The best order of 5 unequal ions on a ring

5 classical particles move on a circle of radius 1: 2 of kind A (charge q = 1), 1 of kind B (charge q = 2) and 2 of kind C (charge q = 3). A pair at chord distance r adds qq′/r. Find the order in the ground state, and enclose its energy E₀.

Bounds, including the cost of other orders, are rounded outwards (lower ones down, upper ones up), and the closest rival's energy down and its slack up. Percentages come from the printed bounds.

Clusters first. Each pair is best off diametrically opposite, which gives AA 1 × 0.5, AB 2 × 1, AC 4 × 1.5, BC 2 × 3, CC 1 × 4.5. So E₀ ≥ 19. The sum of a triple's three such pair energies has the minimum (certified as below) AAB 2.859 (×1), AAC 3.954 (×2), ABC 6.228 (×4), ACC 8.437 (×2), BCC 12.079 (×1). Each pair lies in 3 triples, and dividing the total by 3 gives E₀ ≥ 21.54. The 5 clusters of 4, divided by 3, give 23.55.

In a fixed cyclic order a pair's angle θ stays between 0 and 2π, and with r = 2 sin(θ/2) its energy has a second derivative of at least (1/8)qq′. Under shifts δ with Σqδ = 0, the pairs' Taylor terms ½ × (1/8)qq′(δ − δ′)² add up to (5/8)Σqδ², as Σq = 10. So trial angles with net torques G (per radian) bound their whole order by E ≥ E_trial − Σ (2/5)G²/q. Take ABCAC at 0, 61, 147, 218, 290 degrees. For each later particle, a row gives the distance, the pair energy and the torque on that particle, each calculated from the angles.
A₁ | 1.015, 1.9703, 1.672 | 1.918, 1.5644, 0.232 | 1.891, 0.5288, −0.091 | 1.147, 2.6152, −1.867
B₂ | 1.364, 4.3988, 2.359 | 1.96, 1.0205, 0.104 | 1.82, 3.2968, −0.751
C₃ | 1.161, 2.5831, 1.811 | 1.897, 4.7452, 0.794
A₄ | 1.176, 2.552, 1.756
particle | G | slack
A₁ | 0.054 | 0.0012
B₂ | −0.04 | 0.00032
C₃ | −0.014 | 2.6×10⁻⁵
A₄ | 0.068 | 0.0018
C₅ | −0.068 | 0.00062
The rows' pair energies sum to 6.6787 + 8.7161 + 7.3283 + 2.552. The minimum for ABCAC is therefore in [25.2711, 25.2752].

trial for ABCAC | lower | upper | gap/E₀
equal spacing | 24.4 | 25.6 | 4.7%
equilibrium rounded to 5° | 25.240 | 25.284 | 0.17%
equilibrium rounded to 1° | 25.2711 | 25.2752 | 0.016%
equilibrium rounded to 0.1° | 25.274508 | 25.274529 | 8.3×10⁻⁵%
Measured from the final upper bound, the cluster bounds leave 25%, 15% and 6.8%.

The closest rival, AACBC, taken at 0, 47, 117, 203, 290, has the torques −0.01, 0.005, −0.09, 0.067, 0.028, so it can't go below its energy less its slack, 25.3110 − 0.0022 = 25.3088. Certifying all 4 orders (up to rotation and reflection) at their equilibria, in interval arithmetic, took under 0.01 s.
rank | order | spacings, each to the nearest degree | E, at least
1 | ABCAC | 61, 86, 71, 71, 70 | 25.274523
2 | AACBC | 47, 70, 87, 87, 70 | 25.3103
3 | ABACC | 60, 60, 71, 99, 71 | 25.3127
4 | AABCC | 46, 59, 86, 99, 70 | 25.3539
The first equilibrium's energy is at most 25.274524. So 25.274523 ≤ E₀ ≤ 25.274524, and the ground state is ABCAC. Any inequivalent order costs at least 0.035 more, about 0.14% of E₀.